Carrying a lower bound's operators from one geometry to the next: 5 electrons in 6 orbitals of the radical cation of propargyl alcohol with its C2–C3 bond stretched to 1.85 Å

C₃H₄O⁺, the radical cation of propargyl alcohol (SMILES C#CCO, with its heavy atoms numbered from the left), with its C2–C3 bond stretched from 1.43 to 1.85 Å. Bond lengths in Å: C1–C2 1.21; C3–H6 1.12. We keep 5 electrons in 6 localized ROHF/6-31G orbitals of the doublet, and freeze the other 24. Filled in the mean field: 1 = σ(C2–C3), 2 = σ(C3–H6). Half filled: 3 = π(C1–C2). Empty: 4 = π*(C1–C2), 5 = σ*(C2–C3), 6 = σ*(C3–H6).

Let a_p and b_p remove an up and a down electron from orbital p, and E_pq = a_p†a_q + b_p†b_q. Then H = Σ h_pq E_pq + ½ Σ (pq|rs) (E_pq E_rs − δ_qr E_ps) is defined by these rounded integrals, with h_pq = h_qp and (pq|rs) = (qp|rs) = (rs|pq). Any others are set to zero. That can drop small repulsion integrals, apart from their mean field, which we add to h. With that and the rounding, this H is only a model of the active space. Energies are in millihartree.
h11 = −2532, h22 = −2490, h33 = −1854, h44 = −1593, h55 = −2021, h66 = −1595, h12 = −107, h13 = 15, h14 = −19, h15 = 25, h16 = −28, h24 = −3, h25 = 72, h26 = −156, h34 = 309, h36 = 13, h45 = −8, h46 = −6, h56 = 85
(11|11) = 608, (11|22) = 346, (11|33) = 365, (11|44) = 413, (11|55) = 530, (11|66) = 331, (22|22) = 690, (22|33) = 196, (22|44) = 209, (22|55) = 452, (22|66) = 630, (33|33) = 488, (33|44) = 490, (33|55) = 295, (33|66) = 189, (44|44) = 516, (44|55) = 330, (44|66) = 201, (55|55) = 598, (55|66) = 436, (66|66) = 628
(12|12) = 13, (13|13) = 21, (14|14) = 40, (15|15) = 135, (16|16) = 10, (23|23) = 4, (25|25) = 30, (26|26) = 158, (34|34) = 147, (35|35) = 9, (45|45) = 17, (56|56) = 25
(11|12) = 20, (11|15) = 66, (11|16) = −4, (11|23) = −10, (11|24) = 12, (11|25) = −32, (11|26) = 66, (11|34) = −123, (11|46) = −4, (11|56) = −18, (22|12) = 4, (22|13) = −7, (22|14) = 9, (22|15) = −94, (22|16) = 27, (22|23) = 32, (22|24) = −26, (22|26) = 13, (22|34) = −45, (22|36) = −9, (22|45) = 4, (22|46) = −9, (22|56) = −7, (33|12) = 4, (33|15) = 86, (33|16) = −8, (33|23) = −18, (33|24) = 12, (33|25) = −14, (33|26) = 18, (33|34) = 13, (33|36) = 8, (33|56) = −10, (44|12) = 6, (44|15) = 102, (44|16) = −9, (44|23) = −19, (44|24) = 15, (44|25) = −16, (44|26) = 23, (44|34) = −12, (44|36) = 8, (44|56) = −11, (55|12) = 17, (55|15) = −51, (55|23) = 4, (55|25) = −21, (55|26) = 113, (55|34) = −93, (55|36) = 4, (55|46) = −11, (66|13) = −5, (66|14) = 6, (66|15) = −92, (66|16) = 24, (66|23) = 29, (66|24) = −23, (66|26) = −18, (66|34) = −42, (66|36) = −11, (66|46) = −7
(12|13) = −5, (12|14) = 7, (12|15) = −5, (12|16) = 7, (12|25) = −17, (12|26) = 14, (12|45) = 5, (12|56) = −13, (13|14) = −27, (13|35) = 13, (13|45) = −18, (14|16) = 4, (14|35) = −17, (14|45) = 25, (15|16) = −9, (15|23) = −13, (15|24) = 14, (15|26) = −39, (15|34) = −39, (15|46) = 5, (15|56) = −7, (16|25) = −11, (16|26) = −8, (16|56) = −13, (23|26) = −4, (24|34) = −8, (25|26) = −9, (25|34) = 6, (25|56) = 24, (26|34) = −9, (26|36) = 12, (26|46) = −10, (34|46) = 4, (34|56) = 4, (35|45) = −12

E₀ is the lowest energy of this finite-basis H for 5 electrons with total spin 1/2. ⟨H⟩ is linear in the moments γ_pq = ⟨E_pq⟩ and Γ(pq|rs) = ⟨E_pq E_rs⟩ − δ_qr γ_ps, the spin-free one- and two-electron reduced density matrices (RDMs). As H is real, we can take the state to be real, with γ_pq = γ_qp and Γ(pq|rs) = Γ(rs|pq) = Γ(qp|sr). Minimizing ⟨H⟩ over all values of the moments that meet a chosen set of necessary conditions is a semidefinite program, and gives a lower bound (the variational 2-RDM method, or bootstrap).

Our operators are the excitations E_pq, the triplet excitations M_pq = √6 b_p†a_q, the singlet pairs S_pq = b_q a_p + b_p a_q, the triplet pairs T_pq = √6 a_q a_p, the hole pairs S† and T†, and c_p = √2 a_p and c†. The square roots only clear fractions. Averaging a state over all directions of its spin leaves γ and Γ unchanged, so we always do so, for trial states too. Then γ and Γ determine the averages of our operators' products. Normal ordering gives
⟨M_pq†M_rs⟩ = 3δ_pr γ_qs − Γ(qp|rs) − 2Γ(qs|rp)
⟨S_pq†S_rs⟩ = Γ(pr|qs) + Γ(ps|qr)
⟨T_pq†T_rs⟩ = Γ(pr|qs) − Γ(ps|qr)
For holes, add 2δ_pq w_rs + 2δ_rs w_pq − δ_ps w_rq − δ_rq w_ps to each Γ(pq|rs), where w = δ − γ.

The N-representability conditions that we impose are:
- Sum rules, two for the number of electrons and one for the total spin: Σ γ_pp = 5, Σ_r Γ(pq|rr) = 4γ_pq and Σ Γ(pq|qp) = −4.
- Box bounds: 0 ≤ γ_pp ≤ 2, 0 ≤ Γ(pp|qq) ≤ 4, and any other γ is within ±1 and Γ within ±2.
- ⟨A†A⟩ ≥ 0 for each single operator A above.
- The square O†O has ⟨O†O⟩ ≥ 0 for every real combination O of the operators in a chosen basis, so that their moment matrix ⟨A†B⟩ is positive semidefinite. It has a block for each type of operator, and the constant 1 counts as type E. Complete blocks give the P (S, T), Q (S†, T†) and G (E, M) conditions.

This H is small enough to diagonalize, so we do that first. To make a trial state, we take the main kets of the exact lowest state, and optimize and round their amplitudes. This trial state, which we don't normalize, gives an upper bound. In its kets, pq creates the singlet pair a_p†b_q† + a_q†b_p†, pp creates a_p†b_p†, and a lone p creates a_p†.
ψ = 100|11 22 3⟩ − 10|22 55 3⟩ − 9|11 66 3⟩ − 3|22 33 4⟩ + 3|22 35 1⟩ − 3|22 44 3⟩ − 2|11 55 3⟩ + 2|15 22 4⟩ + 2|15 26 3⟩ − 2|22 45 1⟩ + |11 26 4⟩ + |11 56 3⟩ + |11 66 2⟩ − |12 66 3⟩ − |15 24 3⟩ − |15 33 2⟩ + |16 25 3⟩ + |22 56 3⟩ + |55 66 3⟩
Its energy is U ≈ −8183.165, and its correlation energy, counted from its first ket, is 38. The orbitals hold 1.97, 1.98, 1.00, 0.01, 0.03 and 0.02 electrons, each rounded separately. By the gap we mean U minus the lower bound, and by a gain or loss a rise or fall of the lower bound. We also solve with complete blocks beforehand, and use that bound and E₀ to judge our progress and decide when to stop.

We start from the 100 operators that come nearest to annihilating ψ, and add 6 by a quick search that, after each solve, takes the candidate with the highest estimated gain per operator. That gives this basis:
Block E: all but the constant, E11, E22, E31, E32, E33, E42, E43, E53, E61 and E63
Block M: all but M31, M32, M33, M41, M42, M43, M51, M52, M53, M61, M62 and M63
Block S: all but S11, S12, S13 and S22
Block S†: all but S34†, S36†, S44†, S45†, S46†, S55†, S56† and S66†
Block T: all but T12, T13 and T23
Block T†: all but T34†, T35†, T36†, T45†, T46† and T56†
Block c: c4, c5, c6
Block c†: c1†, c2†
The bound is then −8420.5.

At each step we look for single operators or small groups that would rule out the current minimizer, and shortlist them, mainly by cheap estimates that use ψ. We try each candidate by solving again, and keep the one that raises the bound most per operator. Those that we show or work through are picked afterwards: the winner, and a sample that favours large gains and violations. Choices are made before rounding, and ties or very near ties are broken arbitrarily. Gains, losses and computed bounds follow from the rounded gaps, so a very small gain or loss shows as zero. Moments, matrix entries, weights and other diagnostics are each rounded from unrounded values, so they can disagree in the last digits, or show as zero when small. Numbers are computed in floating point unless they are called proved. Proved bounds are rounded outwards, and the windows between them come from the printed numbers, as do percentages. By the minimizer we mean the optimal moments, taken near their analytic centre if they aren't unique.

In tables, O combines the new operators, and perhaps some already in the basis, so that its square has a negative average at the minimizer.

Steps 1 to 13, showing only what we keep:
step | gap | add | O | ⟨O†O⟩ | in ψ | gain
1 | 237.3 | S66† | S11† + 0.8 S66† | −5.0 | 2.6 | 71.8
2 | 165.5 | E33 | E15 + 0.8 E33 + 0.6 E51 | −1.6 | 1.1 | 47.3
3 | 118.2 | E22 | E15 + 0.8 E33 − 0.5 E22 + 0.4 E51 | −0.56 | 0.25 | 35.2
4 | 83.0 | S11 | S34 − 0.3 S11 | −0.38 | 0.32 | 26.7
5 | 56.3 | S13 | S45 − 0.5 S13 | −0.41 | 0.19 | 17.2
6 | 39.1 | 1 | E66 + 0.8 E34 + 0.7 E22 − 0.1 E51 − 1.3 | −0.047 | 0.029 | 7.7
7 | 31.4 | S22 | S66 + 0.1 S22 | −0.059 | 0.0018 | 6.5
8 | 24.87 | S12 | S56 − 0.2 S12 | −0.046 | 0.057 | 4.06
9 | 20.81 | E43 | E15 + E26 − 0.3 E43 | −0.053 | 0.069 | 3.14
10 | 17.67 | E32 | E15 − 0.2 E32 + 0.1 E51 | −0.039 | 0.040 | 2.36
11 | 15.31 | E31 | E35 − 0.9 E14 + 0.2 E31 | −0.020 | 0.027 | 1.42
12 | 13.89 | S55† | S11† + 0.1 S55† | −0.036 | 0.0079 | 1.13
13 | 12.76 | E42 | E15 + 0.1 E51 − 0.08 E32 − 0.07 E43 + 0.06 E42 − 0.04 E62 | −0.0044 | 0.0086 | 1.02

With 13 operators added, the gap is 11.74. We stop here, and accept this gap against the 7.83 that complete blocks would leave. We try removing each operator in turn, and drop 33 that add little. We keep these, with a gap of 12.66:
Block E: all but E11, E53, E61 and E63
Block M: M11, M12, M13, M14, M21, M22, M23, M34, M35, M44, M45, M54, M55, M56, M65, M66
Block S: all but S14, S16, S24 and S36
Block S†: all but S16†, S23†, S24†, S34†, S36†, S44†, S45†, S46† and S56†
Block T: T14, T15, T16, T24, T25, T26, T34, T35

The dual solution is a certificate: it writes ⟨H⟩ as the bound plus nonnegative terms, such as weighted squares. A term's slack is its value in ψ, so the slacks add up to the gap and show where the bound, or ψ, falls short. In a tight certificate, an operator's square can therefore have a large weight only if the operator nearly annihilates ψ. A certificate's split into squares isn't unique, so squares that we quote in different places can come from different splits.

The sum-of-squares certificate for the conditions that we chose, rounded to rational numbers and verified in exact arithmetic, proves E₀ ≥ −8195.83. These are some of its main squares:
weight | operator | slack
345 | E26 − 0.15 E15 − 0.12 E33 + 0.2 + … | 0.8
236 | E15 − 0.58 E66 − 0.56 E22 + 1.12 + … | 1.5
127 | S66 − 0.2 S26 + 0.11 S22 + 0.1 S55 + … | 0.3
62 | S22† − 0.29 S26† + 0.13 S25† − 0.12 S15† + … | 0.3
Since E26 takes an electron from the nearly empty σ*(C3–H6), it nearly annihilates ψ, and its square averages to only 0.019 there.
The sum E22 + E66 counts the electrons in σ(C3–H6) and σ*(C3–H6) together, and that number fluctuates much less than its parts: its variance is 0.0028 in ψ, against 0.035 for E66 alone.
To see why S66 and S22 go together, note that S66|11 66 3⟩ = S22|11 22 3⟩. These kets have amplitudes −9 and 100 in ψ, so they cancel in S66 + 0.09 S22. Its square averages to 0.0014 in ψ, against 0.033 for S66 alone.

With the trial state, we have proved −8195.83 ≤ E₀ ≤ −8183.16, a window of 12.67, or 33% of ψ's correlation energy. Our earlier diagonalization gave E₀ ≈ −8184.28, so the lower bound is off by 11.55 and the upper by 1.12.

The next geometry: 5 electrons in 6 orbitals of the radical cation of propargyl alcohol with its C2–C3 bond stretched to 2.95 Å. The orbitals are now 1 = sp(C2), 2 = σ(C3–H6), 3 = πz(C1–C2), 4 = πz*(C1–C2), 5 = p(C3), 6 = σ*(C3–H6). We number each geometry's orbitals to match the last as well as we can, by their names, integrals and mean-field density, and carry each operator over by those numbers. H now has these integrals:
h11 = −2030, h22 = −2254, h33 = −1651, h44 = −1415, h55 = −1765, h66 = −1366, h12 = −12, h13 = 5, h14 = −8, h15 = 31, h16 = −5, h23 = −2, h24 = 1, h25 = −32, h26 = −78, h34 = 261, h36 = 1, h46 = −5, h56 = −105
(11|11) = 593, (11|22) = 209, (11|33) = 371, (11|44) = 443, (11|55) = 277, (11|66) = 198, (22|22) = 703, (22|33) = 137, (22|44) = 148, (22|55) = 477, (22|66) = 635, (33|33) = 488, (33|44) = 484, (33|55) = 171, (33|66) = 132, (44|44) = 518, (44|55) = 191, (44|66) = 143, (55|55) = 573, (55|66) = 441, (66|66) = 634
(12|12) = 3, (13|13) = 25, (14|14) = 55, (15|15) = 45, (16|16) = 2, (25|25) = 41, (26|26) = 160, (34|34) = 141, (35|35) = 2, (45|45) = 4, (56|56) = 25
(11|12) = 6, (11|15) = −91, (11|16) = −10, (11|24) = 2, (11|25) = 18, (11|26) = 23, (11|34) = −125, (11|56) = 9, (22|12) = −9, (22|13) = −3, (22|14) = 4, (22|15) = 63, (22|16) = 15, (22|23) = 3, (22|24) = −4, (22|25) = −13, (22|26) = 23, (22|34) = −23, (22|56) = 5, (33|12) = 3, (33|15) = −59, (33|16) = −6, (33|25) = 8, (33|26) = 9, (33|34) = 24, (33|56) = 4, (44|12) = 3, (44|15) = −75, (44|16) = −8, (44|25) = 10, (44|26) = 11, (44|34) = −24, (44|56) = 5, (55|12) = 5, (55|15) = 68, (55|16) = 3, (55|24) = −2, (55|25) = 16, (55|26) = 116, (55|34) = −37, (55|56) = −3, (66|12) = −10, (66|13) = −2, (66|14) = 3, (66|15) = 57, (66|16) = 15, (66|23) = 2, (66|24) = −3, (66|25) = −13, (66|26) = −29, (66|34) = −21, (66|56) = 2
(12|25) = 10, (12|26) = 8, (12|56) = 5, (13|14) = −35, (13|35) = −6, (13|45) = 9, (14|35) = 9, (14|45) = −15, (14|46) = −2, (15|16) = 4, (15|25) = 2, (15|26) = 20, (15|34) = 27, (16|25) = 4, (16|26) = −6, (16|34) = 3, (16|56) = 5, (25|26) = 14, (25|34) = −3, (25|56) = 27, (26|34) = −3, (26|56) = −4, (34|56) = −2, (35|45) = −2

As before, we first diagonalize H, solve with complete blocks, and make a trial state:
ψ = 100|11 22 3⟩ − 10|11 66 3⟩ − 6|22 33 4⟩ − 6|22 44 3⟩ − 5|15 22 4⟩ − 5|22 55 3⟩ − 4|11 55 3⟩ − 4|22 35 1⟩ − 2|11 56 3⟩ − 2|14 22 5⟩ + 2|15 22 3⟩ − |15 26 3⟩ + |22 55 4⟩ − |22 56 3⟩
Its energy is U ≈ −7130.748, and its correlation energy, counted from its first ket, is 29. The orbitals hold 1.97, 1.98, 1.00, 0.01, 0.02 and 0.02 electrons.

With the same 86 operators, the bound is −7151.10 and the gap is 20.35. This is what removing some of them would lose, for the last H and for this one:
operator | loss before | loss now
E16 | 229.7 | 142.7
E23 | 6.54 | 0.14
E45 | 0.20 | 0.25
M11 | 1.03 | 0.47
M45 | 0.78 | 0.55
M66 | 1.60 | 4.55
S35 | 0.66 | 0.03
S12† | 0.11 | 0.02
S66† | 1.44 | 1.95

If a square averages to −v at the minimizer, forcing it up to zero should raise the bound by about kv²/2, where k is its stiffness. A new operator often gains more than that, since it allows other squares too. One extra solve gives the stiffness of every square: 1/k = gᵀ(∇²Φ)⁻¹g, where g is the gradient of that average with respect to the independent moments, and Φ = −μ Σ log det is the interior-point solver's barrier, summed over the blocks and scalar inequalities, at the central path's point with μ = gap/200.

Step 1. The gap is 20.35. We try 29 candidates, and show 11.
Terms with most slack, taking at most one from each block: the square of E22 + 0.97 E66 + 0.62 E55 − 2.14 + … with weight 347 has 4.1; the square of S55 + 0.87 S44 − 0.74 S34 + 0.47 S56 + … with weight 22 has 2.1; the square of S11† + 0.84 S22† − 0.46 S26† − 0.22 S15† + … with weight 24 has 1.3.
(a) The minimizer has γ33 = 1.05 (1.00 in ψ) and γ34 = −0.17 (−0.01 in ψ; coefficient 522 in ⟨H⟩). For A = S33† and B = S34†,
⟨A†A⟩ = 4 − 4γ33 + 2Γ(33|33) = 0.00
⟨A†B⟩ = −2γ34 + 2Γ(33|34) = 0.28, ⟨B†B⟩ = 2 − γ33 − γ44 + Γ(33|44) + Γ(34|43) = 0.94
So O = A − 0.3B has ⟨O†O⟩ = −0.083, against 0.10 in ψ.
Adding S34† would give the enlarged matrix the lowest eigenvalue −0.13, whose eigenvector's square has stiffness 260, which suggests a gain of 2.2. It gains 2.58.
(b) The minimizer has Γ(15|51) = 0.060 (0.00 in ψ; coefficient 45 in ⟨H⟩), Γ(15|56) = −0.023 (−0.001 in ψ; coefficient 0 in ⟨H⟩), Γ(11|55) = 0.060, Γ(16|55) = −0.001, Γ(55|66) = 0.013 and Γ(56|65) = 0.008. For O = T15 + 0.9 T56,
⟨O†O⟩ = [Γ(11|55) − Γ(15|51)] + 0.81[Γ(55|66) − Γ(56|65)] + 1.8[Γ(15|56) − Γ(16|55)] = 0.000 + 0.004 − 0.040 = −0.036, against 0.018 in ψ.
Adding T56 would give eigenvalue −0.022 and stiffness 140, so we expect 0.03. It gains 0.08.
(c) The minimizer has Γ(34|55) = −0.05 (−0.01 in ψ; coefficient −74 in ⟨H⟩) and Γ(15|44) = 0.016 (−0.001 in ψ; coefficient −150 in ⟨H⟩). For A = S14, B = S45 and C = S35,
⟨A†A⟩ = Γ(11|44) + Γ(14|41) = 0.017
⟨A†B⟩ = Γ(14|45) + Γ(15|44) = 0.033, ⟨B†B⟩ = Γ(44|55) + Γ(45|54) = 0.029
⟨A†C⟩ = Γ(13|45) + Γ(15|43) = 0.017, ⟨B†C⟩ = Γ(34|55) + Γ(35|54) = −0.024, ⟨C†C⟩ = Γ(33|55) + Γ(35|53) = 0.07
So O = A − 0.9B − 0.4C has ⟨O†O⟩ = −0.039, against 0.0009 in ψ.
Adding S14 would give eigenvalue −0.028 and stiffness 250, so we expect 0.10. It gains 0.29.
Gains from other candidates: M31, M41 and M53 → 2.10; M36 → 0.01; M43 → 1.02; M53 → 0.60; S16 → 0.07; S36 → 0.06; S16† → 0.09; T13 → 1.39.
We keep S34†, which puts a singlet pair into πz(C1–C2) and πz*(C1–C2). Note that S11†|22 33 4⟩ = −2 S34†|11 22 3⟩. These kets have amplitudes −6 and 100 in ψ, so they cancel in S11† − 0.12 S34†. Its square averages to 0.025 in ψ, against 0.039 for S11† alone. The new certificate has S34† in the square of S11† + 0.65 S33† − 0.27 S34† − 0.23 S15† + …, with weight 23, and its cross terms with S34† supply −25 of the coefficient −70 of Γ(13|14) in ⟨H⟩.

Step 2. The gap is 17.77. We try 29 candidates, and show 8.
(a) The minimizer has Γ(13|46) = 0.04 (0.00 in ψ; coefficient 0 in ⟨H⟩) and Γ(13|41) = 0.10 (0.00 in ψ; coefficient −70 in ⟨H⟩). For A = M16, B = M34 and C = M11,
⟨A†A⟩ = 3γ66 − 2Γ(11|66) − Γ(16|61) = 0.060
⟨A†B⟩ = −2Γ(13|46) − Γ(16|43) = −0.094, ⟨B†B⟩ = 3γ44 − 2Γ(33|44) − Γ(34|43) = 0.09
⟨A†C⟩ = 3γ16 − 3Γ(11|16) = −0.05, ⟨B†C⟩ = −Γ(11|34) − 2Γ(13|41) = −0.07, ⟨C†C⟩ = 3γ11 − 3Γ(11|11) = 0.35
So O = A + 0.9B + 0.3C has ⟨O†O⟩ = −0.073, against 0.019 in ψ.
Adding M16 would give eigenvalue −0.060 and stiffness 18, so we expect 0.03. It gains 0.07. The new minimizer satisfies this square mainly by moving Γ(13|46) from 0.039 to 0.013.
(b) The minimizer has Γ(11|11) = 1.73 (1.96 in ψ). For A = S11†, B = S34†, C = S44† and D = S55†,
⟨A†A⟩ = 4 − 4γ11 + 2Γ(11|11) = 0.075
⟨A†B⟩ = 2Γ(13|14) = 0.170, ⟨B†B⟩ = 2 − γ33 − γ44 + Γ(33|44) + Γ(34|43) = 0.95
⟨A†C⟩ = 2Γ(14|14) = −0.44, ⟨B†C⟩ = −2γ34 + 2Γ(34|44) = 0.19, ⟨C†C⟩ = 4 − 4γ44 + 2Γ(44|44) = 3.91
⟨A†D⟩ = 2Γ(15|15) = −0.37, ⟨B†D⟩ = 2Γ(35|45) = −0.02, ⟨C†D⟩ = 2Γ(45|45) = 0.04, ⟨D†D⟩ = 4 − 4γ55 + 2Γ(55|55) = 3.73
So O = A − 0.2B + 0.1C + 0.1D has ⟨O†O⟩ = −0.047, against 0.026 in ψ.
Adding S44† would give eigenvalue −0.053 and stiffness 1200, so we expect 1.7. It gains 1.83.
Gains from other candidates: M24 → 0.05; M31 → 0.08; M31, M41 and M53 → 1.77; S14 → 0.25; S23† → 0.04; S56† → 0.66.
We keep S44†, which puts a singlet pair into πz*(C1–C2). Note that S11†|22 44 3⟩ = S44†|11 22 3⟩. These kets have amplitudes −6 and 100 in ψ, so they cancel in S11† + 0.06 S44†. Its square averages to 0.025 in ψ, against 0.039 for S11† alone. The new certificate has S44† in the square of S11† − 0.26 S15† + 0.22 S33† + 0.1 S44† + …, with weight 39, and its cross terms with S44† supply 16 of the coefficient 55 of Γ(14|14) in ⟨H⟩.

With 2 operators added, the gap is 15.94. We stop here, and accept this gap against the 10.59 that complete blocks would leave. We try removing each operator in turn, and drop 19 that add little. We keep these, with a gap of 17.12:
Block E: all but E11, E32, E36, E42, E53, E61 and E63
Block M: M11, M22, M35, M45, M54, M55, M56, M65, M66
Block S: all but S14, S16, S23, S24, S35, S36 and S46
Block S†: all but S12†, S16†, S23†, S24†, S35†, S36†, S45†, S46† and S56†
Block T: T14, T15, T34, T35

The sum-of-squares certificate for the conditions that we chose, rounded to rational numbers and verified in exact arithmetic, proves E₀ ≥ −7147.87. These are some of its main squares:
weight | operator | slack
341 | E22 + 0.96 E66 + 0.59 E55 − 2.09 + … | 4.3
270 | E26 + 0.11 E62 + 0.09 E56 + 0.07 + … | 1.1
165 | S66 − 0.35 S26 + 0.1 S22 + 0.04 S25 + … | 0.3
60 | S22† − 0.66 S26† − 0.28 S25† + 0.12 S66† + … | 0.8
The sum E22 + E66 counts the electrons in σ(C3–H6) and σ*(C3–H6) together, and that number fluctuates much less than its parts: its variance is 0.0072 in ψ, against 0.048 for E22 alone.

With the trial state, we have proved −7147.87 ≤ E₀ ≤ −7130.74, a window of 17.13, or 59% of ψ's correlation energy. Our earlier diagonalization gave E₀ ≈ −7132.31, so the lower bound is off by 15.56 and the upper by 1.57.

Here is a summary, with the gap that each H has if we give it the final basis, or complete blocks:
C2–C3 in Å | gap at first | added | dropped | kept | gap then | with the final basis | with complete blocks
1.85 | 237.3 | 13 | 33 | 86 | 12.66 | 268.1 | 7.83
2.95 | 20.35 | 2 | 19 | 69 | 17.12 | 17.12 | 10.59